Cutting a C₁₂H₁₂ non-Kekulé diradical with one square into fragments: lower bounds in the Hubbard model

The molecule is C₁₂H₁₂, with the SMILES [CH2]C(=C)C1=CC(C([CH2])=CC=C)=C1. Its 12 carbons, numbered in that order, have one π orbital each, and the 12 bonds are 1–2–3, 4–5–6–7–8, 9–10–11, 2–4, 4–12, 6–12 and 7–9. The Hamiltonian is H = −t Σ hᵢⱼ + U Σ nᵢ↑nᵢ↓, where hᵢⱼ = Σσ (c†ᵢσ cⱼσ + h.c.) hops along a bond. Here t = 1 and U = 6, so energies are in units of t.

We bound E₀, the lowest energy of this finite lattice model with 12 π electrons, using interacting pieces of at most six atoms.

Bounds are rounded outwards (lower ones down, upper ones up). Gaps and percentages come from the printed numbers.

From above, the best determinant found, with Sᶻ = 1, gives −3.820 and a Lanczos vector of spin 1 over 853,776 determinants gives E₀ ≤ −4.758, with a hopping energy of −8.50. For a lower bound, put xᵢ = nᵢ − 1 and qᵢ = xᵢ²/2. Since Σxᵢ = 0, the on-site terms equal 6Σqᵢ. If H is cut into pieces, E₀ is at least the sum of their lowest eigenvalues, each taken over all electron numbers N and spins S (Anderson's bound).

Start with the squares with linking pieces. A linking piece is a bond that those rings miss, with its neighbours if that makes at most six. Each term is shared equally among those of the five pieces that contain it.

piece | how many | N, S | energy ≥
−(h₁₂ + h₂₃ + h₂₄) − (1/2)(h₄₅ + h₄,₁₂) + 6(q₁ + q₂ + q₃) + 3q₄ + 2(q₅ + q₁₂) | 1 | 6, 0 | −1.7769
−(1/2)(h₄₅ + h₄,₁₂ + h₅₆ + h₆,₁₂) + 3q₄ + 2(q₅ + q₆ + q₁₂) | 1 | 4, 0 | −0.9886
−(1/2)(h₅₆ + h₆₇ + h₆,₁₂ + h₇₈) − (1/3)h₇₉ + 2(q₅ + q₆ + q₇ + q₉ + q₁₂) + 3q₈ | 1 | 6, 0 | −1.2010
−(1/2)(h₆₇ + h₇₈ + h₉,₁₀) − (1/3)h₇₉ + 2(q₆ + q₇ + q₉) + 3(q₈ + q₁₀) | 1 | 5, 1/2 | −0.9790
−(1/3)h₇₉ − (1/2)h₉,₁₀ − h₁₀,₁₁ + 2(q₇ + q₉) + 3q₁₀ + 6q₁₁ | 1 | 4, 0 | −1.0691

So E₀ ≥ −1.7769 − 0.9886 − 1.2010 − 0.9790 − 1.0691 = −6.0146. The pieces' ground states disagree: ⟨h₉,₁₀⟩ is 0.49 in {7, 9, 10, 11} but 1.22 in {6, 7, 8, 9, 10} (the symmetry-averaged trial state has 0.71), and ⟨q₆⟩ is 0.061 in {6, 7, 8, 9, 10} but 0.119 in {5, 6, 7, 8, 9, 12} (the trial state has 0.065). Moving a little of a term to the piece where it contributes the higher energy raises the sum.

The next table tunes the shares, then adds a free-electron piece that spans the whole graph (its minimum is −Σ|one-electron levels|), and then lets overlapping pieces trade terms Sᵢ·Sⱼ, xᵢxⱼ and longer hops that cancel in the sum. A piece that lies inside a larger one is dropped.

pieces | how many | atoms in each | equal | tuned | free piece | trades | gap/hopping energy | seconds
bonds | 12 | 2 | −12.261 | −12.001 | −9.852 | −9.852 | 60% | 1.2
stars (an atom and its neighbours) | 8 | 3–4 | −6.913 | −5.686 | −5.686 | −5.588 | 9.8% | 2.8
connected triples | 16 | 3 | −7.885 | −6.956 | −6.928 | −6.810 | 24% | 3.6
squares with linking pieces | 5 | 4–6 | −6.015 | −5.163 | −5.163 | −5.060 | 3.6% | 15
connected sets of four | 20 | 4 | −7.729 | −5.346 | −5.345 | −5.176 | 4.9% | 11
bonds with all their neighbours | 6 | 4–6 | −6.138 | −5.055 | −5.055 | −4.992 | 2.8% | 19

For the bonds with all their neighbours, the three steps remove 78%, 0% and 5% of the equal shares' gap.

Here is a whole certificate on the bonds with all their neighbours, with the shares from the column “tuned” rounded. A piece's slack is its mean in the trial state less its bound.

piece | copies | N, S | energy ≥ | slack
−(h₁₂ + h₂₃) − 0.79h₂₄ − 0.15(h₄₅ + h₄,₁₂) + 6(q₁ + q₃) + 6.05q₂ + 2.21q₄ | 1 | tie, 5 to 7 electrons | −1.276 | 0.051
−0.21h₂₄ − 0.42(h₄₅ + h₄,₁₂) − 0.23(h₅₆ + h₆,₁₂) − 0.05q₂ + 2.99q₄ + 2.11(q₅ + q₁₂) + 0.35q₆ | 1 | 5, 1/2 | −0.607 | 0.040
−0.43(h₄₅ + h₄,₁₂) − 0.73(h₅₆ + h₆,₁₂) − 0.37h₆₇ + 0.8q₄ + 3.89(q₅ + q₁₂) + 4.9q₆ − 0.1q₇ | 1 | 4, 0 or 6, 0 | −1.086 | 0.070
−0.04(h₅₆ + h₆,₁₂) − 0.19h₆₇ − 0.25h₇₈ − 0.15h₇₉ + 0.58q₆ + 1.59q₇ + 1.54q₈ + 0.11q₉ | 1 | tie, 5 to 7 electrons | −0.283 | 0.025
−0.44h₆₇ − 0.75h₇₈ − 0.63h₇₉ − 0.15h₉,₁₀ + 0.17q₆ + 4.65q₇ + 4.46q₈ + 2.63q₉ − 0.08q₁₀ | 1 | 5, 1/2 | −0.839 | 0.070
−0.22h₇₉ − 0.85h₉,₁₀ − h₁₀,₁₁ − 0.14q₇ + 3.26q₉ + 6.08q₁₀ + 6q₁₁ | 1 | 3, 1/2 or 5, 1/2 | −0.968 | 0.044

So E₀ ≥ −1.276 − 0.607 − 1.086 − 0.283 − 0.839 − 0.968 = −5.059. The slacks add up to 0.300, which is this certificate's gap up to rounding, and 23% of that lies in the piece on {4, 5, 6, 7, 12}. The best entry in the table of all the cuts gives −4.992 ≤ E₀ ≤ −4.758.